Li₃He¹⁰⁺ as a kite: a lower bound from the local energy of a combination of Slater functions

An electron moves around these fixed nuclei, with positions (x, y, z) in bohr:
  1: charge 2 at (0.51, 0, 0)
  2: charge 3 at (−0.21, 0, 0)
  3: charge 3 at (0.03, 0.24, 0)
  4: charge 3 at (0.03, −0.24, 0)
E is the ground-state energy. In atomic units, without the constant repulsion between the nuclei, H = −∇²/2 + V, where V is the sum over the nuclei of −(charge)/(distance from the nucleus). Write Δ for ∇².
A variational calculation with many Gaussians gives E ≈ −24.82 (computed). The task is to prove a lower bound without a basis set.

Terms that are alike share a coefficient, and are written as sums:
  Σ is over all the nuclei
  Σ_C is over nuclei 3 and 4
  Σ_K is over the pairs (2, 3) and (2, 4), 0.34 apart
  Σ_L is over the pair (3, 4), 0.48 apart
  Σ_M is over the pairs (1, 3) and (1, 4), 0.54 apart
  Σ_N is over the pair (1, 2), 0.72 apart
  Σ_T is over the triple (2, 3, 4)
  Σ_U is over the triple (1, 3, 4)
Inside a sum, a, b and d are the electron's distances from the first, second and third nucleus. So |∇a| = 1 and Δa = 2/a, and c = ∇a·∇b is the cosine of the angle between the directions to the two nuclei. Also r² = x² + y² + z².

For a positive function P, which may have cusps but no kink across a surface, the local energy of φ = P is
  W = Hφ/φ = V − ΔP/(2P).
For any state ψ, integration by parts gives ⟨ψ|H − W|ψ⟩ = ∫|∇ψ − ψ∇φ/φ|²/2 ≥ 0, so E ≥ inf W (Barta's inequality). If P is a linear combination of fixed functions, W ≥ a given bound is one linear constraint on the coefficients for each point, so the best bound comes from linear programs, and needs no integrals. Only a few constraints are active. Adding a multiple of f to P changes W at the rate ((V − W)f − Δf/2)/P. The sum of these rates, weighted by the active constraints' Lagrange multipliers, is the rate at which the best bound starts to change, so it gives the coefficient's sign. The exception is an f that outgrows P far away, as a negative coefficient would then make P negative. Limits are for ε → 0⁺. Where W diverges, the constraint is that its leading coefficient is not negative, and the rates are those of that coefficient. The rates use the printed coefficients. Multipliers and optimized values are only computed. The multipliers add up to 1, apart from those where W diverges, and negligible ones are left out. “Proved” means that P > 0 and W ≥ the bound were verified for all configurations by interval arithmetic on boxes, with 1/r as a coordinate far away, and with each pole bounded through its coefficient. Proved bounds are rounded down, and the gaps and their percentages come from the bounds and E as printed.

Far away, W tends to −k²/2 if P falls off as exp(−kr), so the bound can only approach E if k ≤ √(−2E) ≈ 7.05. Start with equal orbitals on all the nuclei, P = Σ(exp(−6a)). At a nucleus, W has a pole with coefficient 6/P minus the charge. For one nucleus of each kind:
  nucleus 1: P ≈ 1.093, coefficient 3.489
  nucleus 2: P ≈ 1.274, coefficient 1.710
  nucleus 3: P ≈ 1.227, coefficient 1.890
No pole is negative, and E ≥ −35.7 is proved, which leaves a gap of 11 to the computed E. W is lowest at (0.01, 0, 0), 0.22 from nucleus 2, which is constraint (1).

Each new term comes from a scan of simple ones, with exponents and constants sized from the variational calculation. Every candidate in turn is added, with all the coefficients roughly optimized, and is set aside if that fails or makes them very large. One of the rest is picked by how close its bound comes to the computed E, with a penalty for a long formula. The other candidates shown are sampled afterwards, favouring those that gain, but leaving out any that beat it or nearly tie. Pairs of the candidates shown are tried too, though some may be skipped. A pair is kept only if it looks clearly better than those tried that include the term picked and have no tiny coefficient. The search also tries dropping a term that it added earlier. These tries are reported only when they are adopted.

Round 1. About 140 candidates are tried for a term βf, including these:
  f = Σ_L((a + b) exp(−3a − 3b)), Δf = Σ_L((2/a + 2/b − 24 − 6a/b − 6b/a + 18a + 18b − 12c + 18ac + 18bc) exp(−3a − 3b)). It outgrows P far away, so β ≥ 0.
  f = Σ_N((a − b)² exp(−3a − 3b)), Δf = Σ_N((4(a − b)/a − 6(a − b)²/a − 4(a − b)/b − 6(a − b)²/b + 4(1 − c) + 18(1 + c)(a − b)²) exp(−3a − 3b)).
  f = exp(−10√(0.1 + r²)), Δf = (100r²/(0.1 + r²) + 10r²/((0.1 + r²)√(0.1 + r²)) − 30/√(0.1 + r²)) exp(−10√(0.1 + r²)).
  f = Σ_M(exp(−3a − 3b)/(a + b)), Δf = Σ_M((−6/(a(a + b)) − 6/(b(a + b)) + 18(1 + c)/(a + b) − 2/(a(a + b)²) − 2/(b(a + b)²) + 12(1 + c)/(a + b)² + 4(1 + c)/(a + b)³) exp(−3a − 3b)).
  f = Σ_K(exp(−6b)/(1 + a)), Δf = Σ_K((−12/(b(1 + a)) + 36/(1 + a) − 2/(a(1 + a)²) + 12c/(1 + a)² + 2/(1 + a)³) exp(−6b)).
  f = Σ_C(a² exp(−10a)), Δf = Σ_C((6 − 60a + 100a²) exp(−10a)).
  f = exp(−6√(0.1 + r²)), Δf = (36r²/(0.1 + r²) + 6r²/((0.1 + r²)√(0.1 + r²)) − 18/√(0.1 + r²)) exp(−6√(0.1 + r²)).
With all the coefficients optimized again:
  f | rate at (1) | best β | bound
  Σ_L((a + b) exp(−3a − 3b)) | 0.12 | no gain (meaning under about 1% of what is left to gain)
  Σ_N((a − b)² exp(−3a − 3b)) | −0.23 | −2.4 | −35.4
  exp(−10√(0.1 + r²)) | 2.2 | 10 | −28.8
  Σ_M(exp(−3a − 3b)/(a + b)) | −0.97 | no gain
  Σ_K(exp(−6b)/(1 + a)) | 1.7 | 1.8 | −34.4
  Σ_C(a² exp(−10a)) | 0.21 | 18 | −33.0
  exp(−6√(0.1 + r²)) | 4.1 | 4.0 | −30.0
Keep exp(−10√(0.1 + r²)), so that P = Σ(exp(−6a)) + β exp(−10√(0.1 + r²)).
With β = 10, E ≥ −28.8 is proved, which leaves a gap of 4.0.
At the optimum, the active constraint is:
  (1) (0.23, 0, 0.29), 0.40 from nucleus 1: multiplier 1

Round 2. About 130 candidates are tried for a term γf, including these:
  f = exp(−10√(0.3 + r²)), Δf = (100r²/(0.3 + r²) + 10r²/((0.3 + r²)√(0.3 + r²)) − 30/√(0.3 + r²)) exp(−10√(0.3 + r²)).
  f = Σ_M((a² − b²) exp(−10a)), Δf = Σ_M((−60a + 20b²/a + 100a² − 100b² + 40bc) exp(−10a)).
  f = Σ_N((b² − a²) exp(−10b)), Δf = Σ_N((20a²/b − 60b − 100a² + 40ac + 100b²) exp(−10b)).
  f = Σ_M(exp(−6a − 3b)), Δf = Σ_M((−12/a − 6/b + 45 + 36c) exp(−6a − 3b)).
  f = Σ_C(exp(−10a)), Δf = Σ_C((100 − 20/a) exp(−10a)).
With all the coefficients optimized again:
  f | rate at (1) | best γ | bound
  exp(−10√(0.3 + r²)) | 0.032 | 67 | −28.0
  Σ_M((a² − b²) exp(−10a)) | 0.69 | 0.82 | −28.6
  Σ_N((b² − a²) exp(−10b)) | 0.13 | 0.42 | −28.7
  Σ_M(exp(−6a − 3b)) | 0.074 | no gain
  Σ_C(exp(−10a)) | −1.7 | −0.25 | −28.3
Keep exp(−10√(0.3 + r²)), so that P = Σ(exp(−6a)) + β exp(−10√(0.1 + r²)) + γ exp(−10√(0.3 + r²)).
With γ = 70 and β = 12, E ≥ −28.1 is proved, which leaves a gap of 3.3.
At the optimum, the active constraints are:
  (1) (−0.15, 0.18, 0), 0.19 from nuclei 2 and 3: multiplier 0.81
  (2) (−0.15, 0, 0), 0.060 from nucleus 2: multiplier 0.12
  (3) (0.15, 0, 0.55), 0.61 from nuclei 3 and 4: multiplier 0.07

Round 3. About 130 candidates are tried for a term δf, including these:
  f = Σ_K(exp(−6a − 3b)), Δf = Σ_K((−12/a − 6/b + 45 + 36c) exp(−6a − 3b)).
  f = Σ_N((a − b)² exp(−3a − 3b)).
  f = Σ_M(exp(−4.8a − 1.2b)), Δf = Σ_M((−9.6/a − 2.4/b + 1.44(17 + 8c)) exp(−4.8a − 1.2b)).
  f = Σ_T(exp(−2a − 2b − 2d)).
  f = Σ_K((a − b)² exp(−3a − 3b)), Δf = Σ_K((4(a − b)/a − 6(a − b)²/a − 4(a − b)/b − 6(a − b)²/b + 4(1 − c) + 18(1 + c)(a − b)²) exp(−3a − 3b)).
  f = Σ_N(a² exp(−6b)), Δf = Σ_N((6 − 12a²/b + 36a² − 24ac) exp(−6b)). It outgrows P far away, so δ ≥ 0.
  f = Σ_U(abd exp(−2a − 2b − 2d)). It outgrows P far away, so δ ≥ 0.
With all the coefficients optimized again:
  f | rates at (1), (2), (3) | weighted sum | best δ | bound
  Σ_K(exp(−6a − 3b)) | 2.8, 18, −0.62 | 4.4 | 0.50 | −27.3
  Σ_N((a − b)² exp(−3a − 3b)) | 0.084, 1.2, −0.17 | 0.20 | 0.65 | −27.9
  Σ_M(exp(−4.8a − 1.2b)) | −0.81, −1.8, 1.2 | −0.79 | −0.075 | −27.9
  Σ_T(exp(−2a − 2b − 2d)) | 0.90, 0.25, 0.78 | 0.81 | 4.3 | −26.8
  Σ_K((a − b)² exp(−3a − 3b)) | −0.82, 1.6, −0.088 | −0.48 | −0.80 | −27.7
  Σ_N(a² exp(−6b)) | −0.91, 2.2, 0.13 | −0.46 | no gain
  Σ_U(abd exp(−2a − 2b − 2d)) | −0.061, −0.12, 0.67 | −0.017 | no gain
Keep Σ_T(exp(−2a − 2b − 2d)), so that P = Σ(exp(−6a)) + β exp(−10√(0.1 + r²)) + γ exp(−10√(0.3 + r²)) + δ Σ_T(exp(−2a − 2b − 2d)).
With δ = 4, γ = 156 and β = −6.7, E ≥ −26.84 is proved, which leaves a gap of 2.0.
At the optimum, the active constraints are:
  (1) (0.27, 0.1, 0), 0.26 from nucleus 1: multiplier 0.66
  (2) (−0.15, 0, 0), 0.060 from nucleus 2: multiplier 0.28
  (3) (0.03, 0, 0), 0.24 from nuclei 2, 3 and 4: multiplier 0.06

Round 4. So far k = 6. Try other values in P = Σ(exp(−ka)) + β exp(−10√(0.1 + r²)) + γ exp(−10√(0.3 + r²)) + δ Σ_T(exp(−ka/3 − kb/3 − kd/3)), with k/3 rounded up to two digits, optimizing the coefficients for each:
  k = 5: −28.84
  k = 5.6: −27.51
  k = 6: −26.82
  k = 6.1: set aside (meaning that the optimization failed, or made a coefficient far larger)
  k = 6.6: −27.55
  k = 7: −29.44
So k stays at 6.

Round 5. About 130 candidates are tried for a term ηf, including these:
  f = Σ_N(a² exp(−6b)). It outgrows P far away, so η ≥ 0.
  f = Σ_L(exp(−3a − 3b)), Δf = Σ_L((−6/a − 6/b + 18 + 18c) exp(−3a − 3b)).
  f = Σ_C(exp(−10a)).
  f = Σ_M(exp(−3a − 3b)/(a + b)).
With all the coefficients optimized again:
  f | rates at (1), (2), (3) | weighted sum | best η | bound
  Σ_N(a² exp(−6b)) | −0.29, 1.3, −1.2 | 0.10 | no gain
  Σ_L(exp(−3a − 3b)) | 0.36, −2.2, 1.2 | −0.31 | −0.25 | −26.75
  Σ_C(exp(−10a)) | −1.5, −2.6, −2.0 | −1.8 | −0.075 | −26.69
  Σ_M(exp(−3a − 3b)/(a + b)) | 11, −2.6, −1.3 | 6.5 | 0.31 | −25.96
Keep Σ_M(exp(−3a − 3b)/(a + b)), so that P = Σ(exp(−6a)) + β exp(−10√(0.1 + r²)) + γ exp(−10√(0.3 + r²)) + δ Σ_T(exp(−2a − 2b − 2d)) + η Σ_M(exp(−3a − 3b)/(a + b)).
With η = 0.3, δ = 5.4, γ = 80 and β = −3, E ≥ −26 is proved, which leaves a gap of 1.2.
At the optimum, the active constraints are:
  (1) (−0.188, 0.075, 0), 0.078 from nucleus 2: multiplier 0.43
  (2) (0.26, 0, 0.22), 0.33 from nucleus 1: multiplier 0.41
  (3) (0.14, 0, 0), 0.26 from nuclei 3 and 4: multiplier 0.16

Round 6. About 130 candidates are tried for a term ζf, including these:
  f = Σ_L(exp(−4.8a − 1.2b) + exp(−1.2a − 4.8b)), Δf = Σ_L((−9.6/a − 2.4/b + 1.44(17 + 8c)) exp(−4.8a − 1.2b) + (−2.4/a − 9.6/b + 1.44(17 + 8c)) exp(−1.2a − 4.8b)).
  f = Σ_M(b exp(−6a)), Δf = Σ_M((2/b − 12b/a + 36b − 12c) exp(−6a)). It outgrows P far away, so ζ ≥ 0.
  f = Σ_N((a − b) exp(−6a)), Δf = Σ_N((2/a − 2/b − 24 + 12b/a + 36a − 36b + 12c) exp(−6a)).
  f = Σ_C(exp(−6a)/(0.3 + a)), Δf = Σ_C((−12/(a(0.3 + a)) + 36/(0.3 + a) − 2/(a(0.3 + a)²) + 12/(0.3 + a)² + 2/(0.3 + a)³) exp(−6a)).
  f = Σ_M(exp(−6b)/(0.3 + a)), Δf = Σ_M((−12/(b(0.3 + a)) + 36/(0.3 + a) − 2/(a(0.3 + a)²) + 12c/(0.3 + a)² + 2/(0.3 + a)³) exp(−6b)).
  f = exp(−6√(0.3 + r²)), Δf = (36r²/(0.3 + r²) + 6r²/((0.3 + r²)√(0.3 + r²)) − 18/√(0.3 + r²)) exp(−6√(0.3 + r²)).
With all the coefficients optimized again:
  f | rates at (1), (2), (3) | weighted sum | best ζ | bound
  Σ_L(exp(−4.8a − 1.2b) + exp(−1.2a − 4.8b)) | −3.2, 0.074, 0.76 | −1.2 | −0.090 | −25.90
  Σ_M(b exp(−6a)) | −0.17, −0.94, −1.1 | −0.63 | no gain
  Σ_N((a − b) exp(−6a)) | −0.055, 1.1, 0.68 | 0.54 | 0.89 | −25.65
  Σ_C(exp(−6a)/(0.3 + a)) | −8.0, −3.0, −5.0 | −5.5 | −0.019 | −25.88
  Σ_M(exp(−6b)/(0.3 + a)) | −4.5, −0.28, −0.15 | −2.1 | −0.056 | −25.89
  exp(−6√(0.3 + r²)) | −0.27, 0.15, 0.066 | −0.044 | −0.65 | −25.95
Keep Σ_N((a − b) exp(−6a)), so that P = Σ(exp(−6a)) + β exp(−10√(0.1 + r²)) + γ exp(−10√(0.3 + r²)) + δ Σ_T(exp(−2a − 2b − 2d)) + η Σ_M(exp(−3a − 3b)/(a + b)) + ζ Σ_N((a − b) exp(−6a)).
With ζ = 0.89, η = 0.14, δ = 6, γ = 66 and β = −2.7, E ≥ −25.67 is proved, which leaves a gap of 0.85.

In all, P = Σ(exp(−6a)) − 2.7 exp(−10√(0.1 + r²)) + 66 exp(−10√(0.3 + r²)) + 6 Σ_T(exp(−2a − 2b − 2d)) + 0.14 Σ_M(exp(−3a − 3b)/(a + b)) + 0.89 Σ_N((a − b) exp(−6a))
gives E ≥ −25.67. The gap is 3.4% of the binding energy, −E.